Which of P, Q, G, T1 and T2 are needed: one C=C bond and one unpaired electron of the radical [CH]=C[SiH3]

The radical C₂H₅Si (SMILES [CH]=C[SiH3], with its heavy atoms numbered from the left). Bond lengths in Å: C1–C2 1.28. We keep 5 electrons in 5 localized ROHF/cc-pVDZ orbitals of the doublet, and freeze the other 26. Filled in the mean field: 1 = σ(C1–C2), 2 = π(C1–C2). Half filled: 3 = sp(C1). Empty: 4 = π*(C1–C2), 5 = σ*(C1–C2).

H = Σ h_pq E_pq + ½ Σ (pq|rs)(E_pq E_rs − δ_qr E_ps), where E_pq = a_p†a_q + b_p†b_q, and a and b annihilate up and down electrons. Our bounds are for this finite model, defined by these rounded integrals, with h_pq = h_qp, (pq|rs) = (qp|rs) = (rs|pq) and all others zero. All energies are in millihartree.
h11 = −3131, h22 = −2202, h33 = −2068, h44 = −1966, h55 = −1688, h13 = 37, h15 = −76, h24 = −83, h35 = −54
(11|11) = 768, (11|22) = 522, (11|33) = 471, (11|44) = 527, (11|55) = 693, (22|22) = 452, (22|33) = 389, (22|44) = 466, (22|55) = 504, (33|33) = 553, (33|44) = 429, (33|55) = 470, (44|44) = 509, (44|55) = 536, (55|55) = 681
(12|12) = 71, (13|13) = 38, (14|14) = 27, (15|15) = 137, (23|23) = 15, (24|24) = 132, (25|25) = 28, (34|34) = 23, (35|35) = 31, (45|45) = 43
(11|13) = −35, (11|15) = 8, (11|24) = 5, (11|35) = 26, (22|13) = −14, (22|15) = −3, (22|24) = −7, (22|35) = 14, (33|13) = 32, (33|15) = 81, (33|24) = 94, (33|35) = −2, (44|13) = −10, (44|15) = 6, (44|24) = 5, (44|35) = 10, (55|13) = −31, (55|15) = 1, (55|24) = −2, (55|35) = 18
(12|14) = 5, (12|23) = 5, (12|34) = 16, (12|45) = 50, (13|15) = 19, (13|24) = 19, (13|35) = 17, (14|23) = 8, (14|25) = 27, (14|34) = 8, (14|45) = 3, (15|24) = 102, (15|35) = −22, (23|25) = 6, (23|34) = 16, (23|45) = 3, (24|35) = −21, (25|34) = 3, (34|45) = 10

We want the energy E of the lowest doublet to within 3. In which order should the standard conditions be added, and which make others redundant? The variational 2-RDM (two-electron reduced density matrix) lower bound, or bootstrap, is a semidefinite program. Its unknowns are the one- and two-body moments (expectation values), and it minimizes ⟨H⟩ under conditions that the true state meets. The moments that it finds, the minimizer, need not be those of any state. They can be taken real, and averaged over spin rotations and the changes of orbitals' signs that leave H unchanged. For an open shell, averaging over rotations makes the program smaller but the bound weaker. They obey the sum rules ⟨N⟩ = 5, ⟨E_pq N⟩ = 5⟨E_pq⟩ and ⟨S²⟩ = ¾. The usual conditions are ⟨O†O⟩ ≥ 0 for every O that removes two electrons (the P condition), adds two (Q) or moves one (G), and each splits into a singlet and a triplet block by the spin of O. We start with Q alone. We leave aside doublet T2, which is by far the largest block. At each step we try several further conditions, and keep the cheapest that meets the target, or else the cheapest that gains at least two thirds as much as the best.

For orbital 1, say, α1 = a1†a1, β1 = b1†b1, α1′ = 1 − α1, n1 = E11, m1 = 2 − n1, q1 = n1 − 1, S1 is its spin, and z1, s1 and d1 project on zero, single and double occupation. A configuration lists the number of electrons in each orbital. The upper bound comes from a truncated configuration-interaction (CI) trial state, here CI in the configurations 22100, 20120, 21110, 11111, 02102, 12101, 11210 and 21011, at −7946.531. Its main configurations, with their weights rounded down, are 22100 95.7%, 20120 2.6%, 21110 0.67%, 11111 0.60%, 02102 0.19%, 11210 0.03%. We build several such states with the help of full CI, which is affordable here, and pick one with a small error. Full CI also guides the search, by showing how much is left to gain. Numbers are computed in floating point unless they are called proved. Proved bounds are rounded outwards. Unproved energies and gains can be off by 1 in their last digit, as we round them so that they add up. Working uses the printed numbers, an expectation value given without working uses the unrounded moments, and a 0 may be a small number rounded.

Step 1. Q alone gives −9180.024, which leaves a gap of 1233.493. We show a few of the moments, rounded, in units of 10⁻³. We mostly pick ones that differ a lot from the trial state's, or that a test below depends on.
moment | meaning | trial state | minimizer
d5 | σ*(C1–C2) doubly occupied | 2 | 1431
n5 | electrons in σ*(C1–C2) | 11 | −1358
q3 | excess electrons in sp(C1) | 0 | 974
s3 | sp(C1) singly occupied | 999 | 3
S4·S5 | spin correlation of π*(C1–C2) and σ*(C1–C2) | −3 | 1413
E51² | a pair from σ(C1–C2) to σ*(C1–C2) | −87 | −1193
E41E52 | electrons from σ(C1–C2) to π*(C1–C2) and from π(C1–C2) to σ*(C1–C2) | 5 | 920
Against the trial state, the minimizer changes the terms of H that move no electrons by −878.18. Among the others, it saves most on moving a pair from σ(C1–C2) to σ*(C1–C2) (−151.53), then two electrons from σ(C1–C2) and π(C1–C2) to π*(C1–C2) and σ*(C1–C2) (−110.84).

To find the numbered tests, we scan thousands of simple inequalities at the minimizer, and pick a few that it breaks, favouring short ones with a large estimated gain.

(1) This tests a diagonal element of G on π*(C1–C2) and σ*(C1–C2), with u = a4†a5.
⟨u†u⟩ = ⟨α4′α5⟩ = ⟨½ n5 − ¼ n4n5 − ⅓ S4·S5⟩ = ½(−1358) − ¼(55) − ⅓(1413) ≈ −1164, which is impossible. The trial state gives 4.7.

(2) The spin of σ*(C1–C2) can't pair fully with π(C1–C2) and sp(C1) at once. They have spin j ≤ 1, and its product with a spin ½ is at least −(j + 1)/2. So S5·(S2 + S3) ≥ −s5.
⟨s5 + S2·S5 + S3·S5⟩ = −4221 + 42 + (−22) = −4201, which is impossible. The trial state gives 8.1.

Erdahl's T1 condition is ⟨O†O + OO†⟩ ≥ 0 for any sum O of products of three annihilators. The three-body terms cancel. T2 is like T1, but for products of a creator followed by two annihilators. Doublet or quartet limits O to that spin.
A condition's cost is its number of Lagrange multipliers: one for an equation or inequality, and r(r + 1)/2 for each spin block with r rows, which makes 1000 for P, Q and G. Its least eigenvalue is that of its matrix at the current minimizer, in the moments' units, with a row for each distinct product of operators. Its gain is the rise in the bound when we add it and solve again.
condition | cost | least eigenvalue | gain
singlet P | 120 | −1421 | 869.458
triplet P | 55 | −733 | 851.584
singlet G | 325 | −2341 | 995.627
triplet G | 325 | −2441 | 1114.676
doublet T1 | 820 | −1470 | 1002.617
quartet T1 | 55 | −737 | 591.534
quartet T2 | 1275 | −2446 | 971.270
We keep triplet P, and the gap falls to 381.909.

Step 2.
moment | meaning | trial state | minimizer
d4 | π*(C1–C2) doubly occupied | 27 | 1113
S4·S5 | spin correlation of π*(C1–C2) and σ*(C1–C2) | −3 | 725
E42² | a pair from π(C1–C2) to π*(C1–C2) | −319 | −1364
E54² | a pair from π*(C1–C2) to σ*(C1–C2) | 0 | −2951
E53n5 | an electron from sp(C1) to σ*(C1–C2), times electrons in σ*(C1–C2) | 0 | −143

(3) This tests the amplitude for moving a pair from π*(C1–C2) to σ*(C1–C2) with the P operators u = a5b5, v = a4b4 and w = a3b5.
⟨u†u⟩ = ⟨α5β5⟩ = ⟨d5⟩ = 77
⟨v†v⟩ = ⟨α4β4⟩ = ⟨d4⟩ = 1113
⟨w†w⟩ = ⟨α3β5⟩ = ⟨¼ n5 + ¼ q3n5 − ⅓ S3·S5⟩ = ¼(−286) + ¼(422) − ⅓(−98) ≈ 67
⟨u†v⟩ = ⟨a5†b5†b4a4⟩ = ⟨½ E54²⟩ = ½(−2951) = −1475.5
⟨u†w⟩ = ⟨a5†a3β5⟩ = ⟨½ E53n5⟩ = ½(−143) = −71.5
⟨v†w⟩ = ⟨a4†b4†b5a3⟩ = ⟨½ E43E45⟩ = ½(−135) = −67.5
For O = 4u + 3v + w, ⟨O†O⟩ = 16(77) + 9(1113) + 67 + 24(−1475.5) + 8(−71.5) + 6(−67.5) = −25073, which is impossible. The trial state gives 273.

(4) This tests a diagonal element of T2 on sp(C1) and π*(C1–C2), with u = b4†a3a4, writing (u,v) for ⟨u†v + vu†⟩.
(u,u) = ⟨α3α4β4′ + α3′α4′β4⟩ = ⟨½ n4 − d4 + ⅔ S3·S4⟩ = ½(431) − 1113 + ⅔(0) = −897.5, which is impossible. The trial state gives 4.9.

condition | cost | least eigenvalue | gain
singlet P | 120 | −998 | 299.324
singlet G | 325 | −1984 | 363.277
triplet G | 325 | −1169 | 279.569
doublet T1 | 820 | −905 | 339.145
quartet T1 | 55 | −209 | 99.772
quartet T2 | 1275 | −1185 | 292.855
We keep singlet P, and the gap falls to 82.585.

Step 3.
moment | meaning | trial state | minimizer
m1m2 | holes in σ(C1–C2) times holes in π(C1–C2) | 6 | 130
m2n5 | holes in π(C1–C2) times electrons in σ*(C1–C2) | 6 | 124
n4n5 | electrons in π*(C1–C2) times electrons in σ*(C1–C2) | 6 | 144
E51² | a pair from σ(C1–C2) to σ*(C1–C2) | −87 | −285
E51E42 | electrons from σ(C1–C2) to σ*(C1–C2) and from π(C1–C2) to π*(C1–C2) | −135 | −692

(5) This tests the amplitude for moving two electrons from σ(C1–C2) and π(C1–C2) to π*(C1–C2) and σ*(C1–C2) with the T2 operators u = b5†a2b4, v = b5†b2a4 and w = b1†a4b4.
(u,u) = ⟨α2β4β5′ + α2′β4′β5⟩ = ⟨½ n4 − ¼ m2n4 + ¼ m2n5 − ¼ n4n5 − ⅓ S2·S4 + ⅓ S2·S5 − ⅓ S4·S5⟩ = ½(91) − ¼(183) + ¼(124) − ¼(144) − ⅓(0) + ⅓(−1) − ⅓(4) ≈ −6.9, which is already impossible
(v,v) = ⟨β2α4β5′ + β2′α4′β5⟩ = ⟨½ n4 − ¼ m2n4 + ¼ m2n5 − ¼ n4n5 − ⅓ S2·S4 − ⅓ S2·S5 + ⅓ S4·S5⟩ = ½(91) − ¼(183) + ¼(124) − ¼(144) − ⅓(0) − ⅓(−1) + ⅓(4) ≈ −3.6, which is already impossible
(w,w) = ⟨β1′α4β4 + β1α4′β4′⟩ = ⟨1 − ½ m1 − n4 + d4 + ½ m1n4⟩ = 1000 − ½(63) − 91 + 47 + ½(123) = 986
(u,v) = ⟨−a2†b4†b2a4⟩ = ⟨⅔ S2·S4⟩ = ⅔(0) = 0
(u,w) = ⟨−a4†b5†b1a2⟩ = ⟨−⅙ E41E52 − ⅓ E51E42⟩ = −⅙(350) − ⅓(−692) ≈ 172
(v,w) = ⟨−b4†b5†b2b1⟩ = ⟨−⅙ E41E52 + ⅙ E51E42⟩ = −⅙(350) + ⅙(−692) ≈ −174
For O = 4u − 4v − w, (O,O) = 16(−6.9) + 16(−3.6) + 986 − 32(0) − 8(172) + 8(−174) = −1950, which is impossible. The trial state gives 592.

(6) This tests the amplitude for moving two electrons from σ(C1–C2) and π(C1–C2) to π*(C1–C2) and σ*(C1–C2) with the T1 operators u = a1a2b5, v = b1a2a5 and w = a4a5b5.
(u,u) = ⟨α1α2β5 + α1′α2′β5′⟩ = ⟨½ n5 + ¼ m1m2 − ¼ m1n5 − ¼ m2n5 + ⅓ S1·S2 − ⅓ S1·S5 − ⅓ S2·S5⟩ = 2
(v,v) = ⟨β1α2α5 + β1′α2′α5′⟩ = ⟨½ n5 + ¼ m1m2 − ¼ m1n5 − ¼ m2n5 − ⅓ S1·S2 − ⅓ S1·S5 + ⅓ S2·S5⟩ = 1
(w,w) = ⟨α4α5β5 + α4′α5′β5′⟩ = ⟨1 − ½ n4 − n5 + d5 + ½ n4n5⟩ = 988
(u,v) = ⟨−a1†b5†b1a5⟩ = ⟨⅔ S1·S5⟩ = 0
(u,w) = ⟨a4†a5†a2a1⟩ = ⟨⅙ E41E52 − ⅙ E51E42⟩ = 174
(v,w) = ⟨a4†b5†b1a2⟩ = ⟨⅙ E41E52 + ⅓ E51E42⟩ = −172
For O = 4u − 4v − w, (O,O) = 16(2) + 16(1) + 988 − 32(0) − 8(174) + 8(−172) = −1732, which is impossible. The trial state gives 580.

condition | cost | least eigenvalue | gain
singlet G | 325 | −214 | 69.430
triplet G | 325 | −8.0 | 4.536
doublet T1 | 820 | −101 | 67.059
quartet T1 | 55 | −11 | 3.328
quartet T2 | 1275 | −100 | 63.464
The last addition has cut the gain of triplet G from 279.569 to 4.536. We keep singlet G, and the gap falls to 13.155.

Step 4. The unit is now 10⁻⁴.
moment | meaning | trial state | minimizer
d4 | π*(C1–C2) doubly occupied | 265 | 400
m2n4 | holes in π(C1–C2) times electrons in π*(C1–C2) | 1197 | 1618
S2·S3 | spin correlation of π(C1–C2) and sp(C1) | −38 | 122
S3·S4 | spin correlation of sp(C1) and π*(C1–C2) | −29 | 122
E42² | a pair from π(C1–C2) to π*(C1–C2) | −3187 | −3906
Against the trial state, the minimizer changes the terms of H that move no electrons by +12.41. Among the others, it saves most on moving a pair from π(C1–C2) to π*(C1–C2) (−9.50), then a pair from σ(C1–C2) to σ*(C1–C2) (−7.48), then an electron from σ(C1–C2) to σ*(C1–C2) (−3.36).

(7) The spin of sp(C1) can couple to π*(C1–C2) only while that holds one electron, and S3·S4 is −¾ in a singlet and ¼ in a triplet. So S3·S4 ≤ ¼ s4.
⟨¼ s4 − S3·S4⟩ = ¼(39) − 122 ≈ −112, which is impossible. The trial state gives 63.

(8) This tests the amplitude for moving an electron from π(C1–C2) to π*(C1–C2) with the T1 operators u = a2b3a4, v = a2b2a3 and w = a3a4b4.
(u,u) = ⟨α2β3α4 + α2′β3′α4′⟩ = ⟨¼ m2 + ¼ n4 − ¼ m2q3 − ¼ m2n4 + ¼ q3n4 − ⅓ S2·S3 + ⅓ S2·S4 − ⅓ S3·S4⟩ = −76, which is already impossible
(v,v) = ⟨α2β2α3 + α2′β2′α3′⟩ = ⟨½ − ½ m2 + ½ q3 + z2 − ½ m2q3⟩ = 4978
(w,w) = ⟨α3α4β4 + α3′α4′β4′⟩ = ⟨½ − ½ q3 − ½ n4 + d4 + ½ q3n4⟩ = 4991
(u,v) = ⟨a4†b3†b2a3⟩ = ⟨⅙ E42 + ⅙ E42q3 + ⅓ E32E43⟩ = −409
(u,w) = ⟨−a3†b4†b3a2⟩ = ⟨−⅙ E42 − ⅙ E42q3 − ⅓ E32E43⟩ = 409
(v,w) = ⟨a4†b4†b2a2⟩ = ⟨½ E42²⟩ = −1953
For O = 14u + v − w, (O,O) = 196(−76) + 4978 + 4991 + 28(−409) − 28(409) − 2(−1953) = −23925, which is impossible. The trial state gives 1333.

condition | cost | least eigenvalue | gain
triplet G | 325 | −132 | 6.038
doublet T1 | 820 | −233 | 7.795
quartet T1 | 55 | −43 | 2.837
quartet T2 | 1275 | −130 | 9.595
The last addition has raised the gain of triplet G from 4.536 to 6.038. We keep doublet T1, and the gap falls to 5.360.

Step 5.
moment | meaning | trial state | minimizer
m2 | holes in π(C1–C2) | 666 | 862
n4 | electrons in π*(C1–C2) | 666 | 853
S3·S5 | spin correlation of sp(C1) and σ*(C1–C2) | −2 | −51
S4·S5 | spin correlation of π*(C1–C2) and σ*(C1–C2) | −29 | −57
E51² | a pair from σ(C1–C2) to σ*(C1–C2) | −869 | −1065

(9) This tests a diagonal element of T1 on σ(C1–C2), sp(C1) and σ*(C1–C2), with u = a1a3a5.
(u,u) = ⟨α1α3α5 + α1′α3′α5′⟩ = ⟨¼ m1 + ¼ n5 − ¼ m1q3 − ¼ m1n5 + ¼ q3n5 + ⅓ S1·S3 + ⅓ S1·S5 + ⅓ S3·S5⟩ = ¼(110) + ¼(110) − ¼(12) − ¼(160) + ¼(−6) + ⅓(−50) + ⅓(−41) + ⅓(−51) ≈ −37, which is impossible. The trial state gives 4.5.

(10) The spin of σ*(C1–C2) can't pair fully with σ(C1–C2) and π*(C1–C2) at once. They have spin j ≤ 1. So S5·(S1 + S4) ≥ −s5.
⟨s5 + S1·S5 + S4·S5⟩ = 45 + (−41) + (−57) = −53, which is impossible. The trial state gives 8.9.

condition | cost | least eigenvalue | gain
triplet G | 325 | −42 | 2.775
quartet T1 | 55 | −38 | 2.376
quartet T2 | 1275 | −68 | 2.804
We keep quartet T1, and the gap falls to 2.984.

That meets the target. Have later blocks made earlier ones redundant? We try without each, as long as one of P, Q and G stays whole to keep the moments bounded.
without | cost saved | gap
singlet Q | 120 | 4.744
triplet Q | 55 | 2.984
triplet P | 55 | 2.986
singlet P | 120 | 5.040
singlet G | 325 | 11.024
doublet T1 | 820 | 10.318
quartet T1 | 55 | 5.360
We drop triplet Q, the most costly that the target can spare.

without | cost saved | gap
singlet Q | 120 | 4.744
singlet G | 325 | 11.024
doublet T1 | 820 | 10.318
quartet T1 | 55 | 6.889
The target needs each of these.

T2′ extends T2 by letting each of its two squares add its own single annihilators, on any of the same orbitals, to O.
We are left with singlet Q, triplet P, singlet P, singlet G, doublet T1 and quartet T1, which cost 1495 and leave 2.984. For comparison, P, Q and G leave 7.117, and all nine blocks leave 2.383. Adding all of T2′ to those, at a cost of 10455, would leave 1.747.

For the member of the multiplet with Sz = S, which S₊ annihilates, instead of the average over rotations, P, Q and G alone would cost 2795 and leave an energy gap of 2.913.

For the conditions that we kept, the Lagrange multipliers write H as a constant plus terms with nonnegative expectation values (a sum-of-squares certificate, too long to print). Rounding them and the trial state, checking in exact arithmetic and rounding the result outwards proves −7949.515 ≤ E ≤ −7946.530.
Evaluating the certificate in the trial state shows where the remaining gap is, rounded so as to add up: 0.273 in singlet Q, 0.001 in triplet P, 0.261 in singlet P, 0.987 in singlet G, 1.019 in doublet T1 and 0.443 in quartet T1. Full CI gives −7948.158, so 1.627 of the gap is the trial state's own error.